Interstitial ordering on the simple cubic lattice, with V₁, W₁ and W₂

The infinite simple cubic lattice consists of the integer points (x, y, z), with metric R² = x² + y² + z². Each site has an occupation n = 0 or 1, and H = Σ V nᵢnⱼ + Σ W nᵢnⱼnₖ, counting each pair once, with couplings labelled by symmetry class. The particles model guest atoms in the large cages of a perovskite framework, ignoring any lower symmetry of the host. W₁ acts on every image of the right triangle (0,0,0), (1,0,0), (0,1,0) (12 per site). W₂ acts on every image of the straight row (0,0,0), (1,0,0), (2,0,0) (3 per site).

class | R² | example | pairs per site
1 | 1 | (0,0,0) to (1,0,0) | 3

Bound the least energy per site E₀ at each filling θ from 0 to 1, for (V₁, W₁, W₂) = (12, 1, −1), (−4, 1, −1), (12, 2, 1), (−6, 2, 1), (12, 1, 5), (−4, 1, 1) and (10, −2, −1).

With spatial averages θ = ⟨n⟩, P = ⟨nᵢnⱼ⟩ and T = ⟨nᵢnⱼnₖ⟩, the energy per site is E = 3V₁P₁ + 12W₁T₁ + 3W₂T₂. An inequality that holds in every state of a small cluster can be averaged over all the cluster's symmetry images. That makes it a linear constraint on these moments in any configuration, periodic or not. Below, a, b, c, … are the values on a cluster's sites, in order, and brackets give the classes of their pairs. Coexisting domains of two structures attain the chord between their points (θ, E). Kanamori's method proves a chord to be E₀ by writing E minus the chord as a sum of nonnegative terms.

For (12, 1, −1), E = 36P₁ + 12T₁ − 3T₂. A search of periodic cells suggests these structures, with moments (θ, P₁, T₁, T₂):
I: the empty lattice; (0, 0, 0, 0); E = 0
II: particles only where x + y + z ≡ 0 mod 2 (2-site cell); (1/2, 0, 0, 0); E = 0
III: vacancies only at (0,0,0), with periods (1,1,1), (1,−1,1), (−1,1,1) (4-site cell); (3/4, 1/2, 1/4, 1/2); E = 39/2
IV: the full lattice; (1, 1, 1, 1); E = 45

On the straight row a (0,0,0), b (1,0,0), c (2,0,0) [ab, bc in class 1; abc in T₂], ⟨ab(1−c) + bc(1−a)⟩ = 2P₁ − 2T₂, so L₁ = P₁ − T₂ ≥ 0.
Chord I–II is exact, as E = 3L₁ + 33P₁ + 12T₁ ≥ 0.
On (0,0,0), (1,0,0) [in class 1], L₂ = ⟨(1−a)(1−b)⟩ = 1 − 2θ + P₁ ≥ 0.
On the square a (0,0,0), b (1,0,0), c (0,1,0), d (1,1,0), add these lines, whose means follow the arrows:
  −(a + b + c + d) → −4θ
  abc + abd + acd + bcd → 4T₁
Over 2⁴ states the least sum is −2, so L₃ = 1 − 2θ + 2T₁ ≥ 0.
Chord II–III is exact, as E − (78θ − 39) = 3L₁ + 33L₂ + 6L₃ ≥ 0.
On (0,0,0), (1,0,0), (0,1,0) [ab, ac in class 1; abc in T₁], L₄ = ⟨a(1−b)(1−c)⟩ = θ − 2P₁ + T₁ ≥ 0.
Chord III–IV is exact, as E − (102θ − 57) = 3L₁ + 57L₂ + 12L₄ ≥ 0.

So at chemical potential μ the ground state has θ = 1/2 for 0 < μ < 78 and θ = 3/4 for 78 < μ < 102. A linear program at fixed θ also bounds E₀, starting from the range that the one-site moment leaves each term alone (Fréchet's inequalities). The table gives its bound at the θ of II and III as larger clusters are admitted, and the worst gap there, relative to the 81/8 by which II beats a random arrangement with the same θ, which has E = 81/8.

θ | 1/2 | 3/4 | gap
each term alone (Fréchet) | −3/2 | 75/4 | 15%
plus L on ≤ 3 sites | 0 | 39/2 | 0
plus L on ≤ 4 sites | 0 | 39/2 | 0

For (−4, 1, −1), E = −12P₁ + 12T₁ − 3T₂. The candidates are:
I: θ = 0, E = 0
III: θ = 3/4, E = −9/2
IV: θ = 1, E = −3

On the tetrahedron a (0,0,0), b (1,0,0), c (0,1,0), d (0,0,1) [ab, ac, ad in class 1; abc, abd, acd in T₁], L₅ = ⟨abcd + a(1−b)(1−c)(1−d)⟩ = θ − 3P₁ + 3T₁ ≥ 0.
Chord I–III is exact, as E + 6θ = 3L₁ + 3L₄ + 3L₅ ≥ 0.
Chord III–IV is exact, as E − (6θ − 9) = 3L₁ + 9L₂ + 12L₄ ≥ 0.
So θ = 3/4 for −6 < μ < 6. At θ = 3/4 the linear program's bound, with Fréchet's inequalities always kept, drops from −9/2 to −21/4 without L₁ and −21/4 without L₄. No other single L matters there.

For (12, 2, 1), E = 36P₁ + 24T₁ + 3T₂. The candidates are:
I: θ = 0, E = 0
II: θ = 1/2, E = 0
V: vacancies only where x + y − z ≡ 0 mod 3 (3-site cell); (2/3, 1/3, 1/6, 0); E = 16
III: θ = 3/4, E = 51/2
VI: vacancies only where 3x + y + 2z ≡ 0 mod 7 (7-site cell); (6/7, 5/7, 4/7, 4/7); E = 288/7
IV: θ = 1, E = 63

Chord I–II is exact, as E = 36P₁ + 24T₁ + 3T₂ ≥ 0.
Chord II–V is exact, as E − (96θ − 48) = 36L₂ + 12L₃ + 3T₂ ≥ 0.
On the centred octahedron a (0,0,−1), b (0,−1,0), c (−1,0,0), d (0,0,0), e (1,0,0), f (0,1,0), g (0,0,1), add:
  6d → 6θ
  −3(ad + bd + cd + de + df + dg) → −18P₁
  abd + acd + ade + adf + bcd + bde + bdg + cdf + cdg + def + deg + dfg → 12T₁
  adg + bdf + cde → 3T₂
Over 2⁷ states the least sum is 0, so L₆ = 2θ − 6P₁ + 4T₁ + T₂ ≥ 0.
Chord V–III is exact, as E − (114θ − 60) = 54L₂ + 6L₃ + 3L₆ ≥ 0.
On the sites of L₆, add:
  10d → 10θ
  −4(ad + bd + cd + de + df + dg) → −24P₁
  abd + acd + ade + adf + bcd + bde + bdg + cdf + cdg + def + deg + dfg → 12T₁
  adg + bdf + cde → 3T₂
Over 2⁷ states the least sum is 0, so L₇ = 10θ − 24P₁ + 12T₁ + 3T₂ ≥ 0.
Chord III–VI is exact, as E − (146θ − 84) = 84L₂ + 12L₄ + L₇ ≥ 0.
On the sites of L₁, L₈ = ⟨b(1−a)(1−c)⟩ = θ − 2P₁ + T₂ ≥ 0.
Chord VI–IV is exact, as E − (153θ − 90) = 90L₂ + 24L₄ + 3L₈ ≥ 0.
So θ = 1/2 for 0 < μ < 96, θ = 2/3 for 96 < μ < 114, θ = 3/4 for 114 < μ < 146 and θ = 6/7 for 146 < μ < 153.

For (−6, 2, 1), E = −18P₁ + 24T₁ + 3T₂. The candidates are:
I: θ = 0, E = 0
VII: particles only where y + z ≡ 0 mod 2 (2-site cell); (1/2, 1/6, 0, 1/6); E = −5/2
VIII: vacancies only where 4x + 5y − z ≡ 0, 2, 4, 7 mod 10 (10-site cell); (3/5, 3/10, 1/10, 1/5); E = −12/5
III: θ = 3/4, E = −3/2
VI: θ = 6/7, E = 18/7
IV: θ = 1, E = 9

On the sites of L₆, add:
  3d → 3θ
  −2(ad + bd + cd + de + df + dg) → −12P₁
  abd + acd + ade + adf + bcd + bde + bdg + cdf + cdg + def + deg + dfg → 12T₁
  adg + bdf + cde → 3T₂
Over 2⁷ states the least sum is 0, so L₉ = θ − 4P₁ + 4T₁ + T₂ ≥ 0.
Chord I–VII is exact, as E + 5θ = 2L₁ + 5L₉ + 4T₁ ≥ 0.
Chord VII–VIII is exact, as E − (θ − 3) = 3L₃ + 2L₅ + 3L₉ ≥ 0.
Chord VIII–III is exact, as E − (6θ − 6) = 6L₃ + 3L₆ ≥ 0.
Chord III–VI is exact, as E − (38θ − 30) = 30L₂ + 12L₄ + L₇ ≥ 0.
Chord VI–IV is exact, as E − (45θ − 36) = 36L₂ + 24L₄ + 3L₈ ≥ 0.
So θ = 1/2 for −5 < μ < 1, θ = 3/5 for 1 < μ < 6, θ = 3/4 for 6 < μ < 38 and θ = 6/7 for 38 < μ < 45.

For (12, 1, 5), E = 36P₁ + 12T₁ + 15T₂. The candidates are:
I: θ = 0, E = 0
II: θ = 1/2, E = 0
V: θ = 2/3, E = 14
IX: vacancies only at (0,0,0), (2,1,0), (1,2,0), (1,0,1), (3,1,1), (0,2,1), (1,1,2), (0,1,3), with periods (2,2,2), (2,−2,2), (−2,2,2) (32-site cell); (3/4, 1/2, 5/16, 1/4); E = 51/2
VI: θ = 6/7, E = 288/7
IV: θ = 1, E = 63

Chord I–II is exact, as E = 36P₁ + 12T₁ + 15T₂ ≥ 0.
Chord II–V is exact, as E − (84θ − 42) = 36L₂ + 6L₃ + 15T₂ ≥ 0.
Chord V–IX is exact, as E − (138θ − 78) = 78L₂ + 3L₆ + 12L₈ ≥ 0.
Chord IX–VI is exact, as E − (146θ − 84) = 84L₂ + L₇ + 12L₈ ≥ 0.
Chord VI–IV is exact, as E − (153θ − 90) = 90L₂ + 12L₄ + 15L₈ ≥ 0.
So θ = 1/2 for 0 < μ < 84, θ = 2/3 for 84 < μ < 138, θ = 3/4 for 138 < μ < 146 and θ = 6/7 for 146 < μ < 153.

For (−4, 1, 1), E = −12P₁ + 12T₁ + 3T₂. The candidates are:
I: θ = 0, E = 0
V: θ = 2/3, E = −2
III: θ = 3/4, E = −3/2
VI: θ = 6/7, E = 0
IV: θ = 1, E = 3

Chord I–V is exact, as E + 3θ = 3L₉ ≥ 0.
Chord V–III is exact, as E − (6θ − 6) = 6L₂ + 3L₆ ≥ 0.
Chord III–VI is exact, as E − (14θ − 12) = 12L₂ + L₇ ≥ 0.
Chord VI–IV is exact, as E − (21θ − 18) = 18L₂ + 12L₄ + 3L₈ ≥ 0.
So θ = 2/3 for −3 < μ < 6, θ = 3/4 for 6 < μ < 14 and θ = 6/7 for 14 < μ < 21.

For (10, −2, −1), E = 30P₁ − 24T₁ − 3T₂. The candidates are:
I: θ = 0, E = 0
II: θ = 1/2, E = 0
IV: θ = 1, E = 3

On the sites of L₄, ⟨ab(1−c) + ac(1−b)⟩ = 2P₁ − 2T₁, so L₁₀ = P₁ − T₁ ≥ 0.
Chord I–II is exact, as E = 3L₁ + 24L₁₀ + 3P₁ ≥ 0.
Chord II–IV is exact, as E − (6θ − 3) = 3L₁ + 3L₂ + 24L₁₀ ≥ 0.
So θ = 1/2 for 0 < μ < 6. At θ = 1/2 the linear program's bound drops from 0 to −3/2 without L₁ and −12 without L₁₀. No other single L matters there.

The searches whose results were kept took 1 s.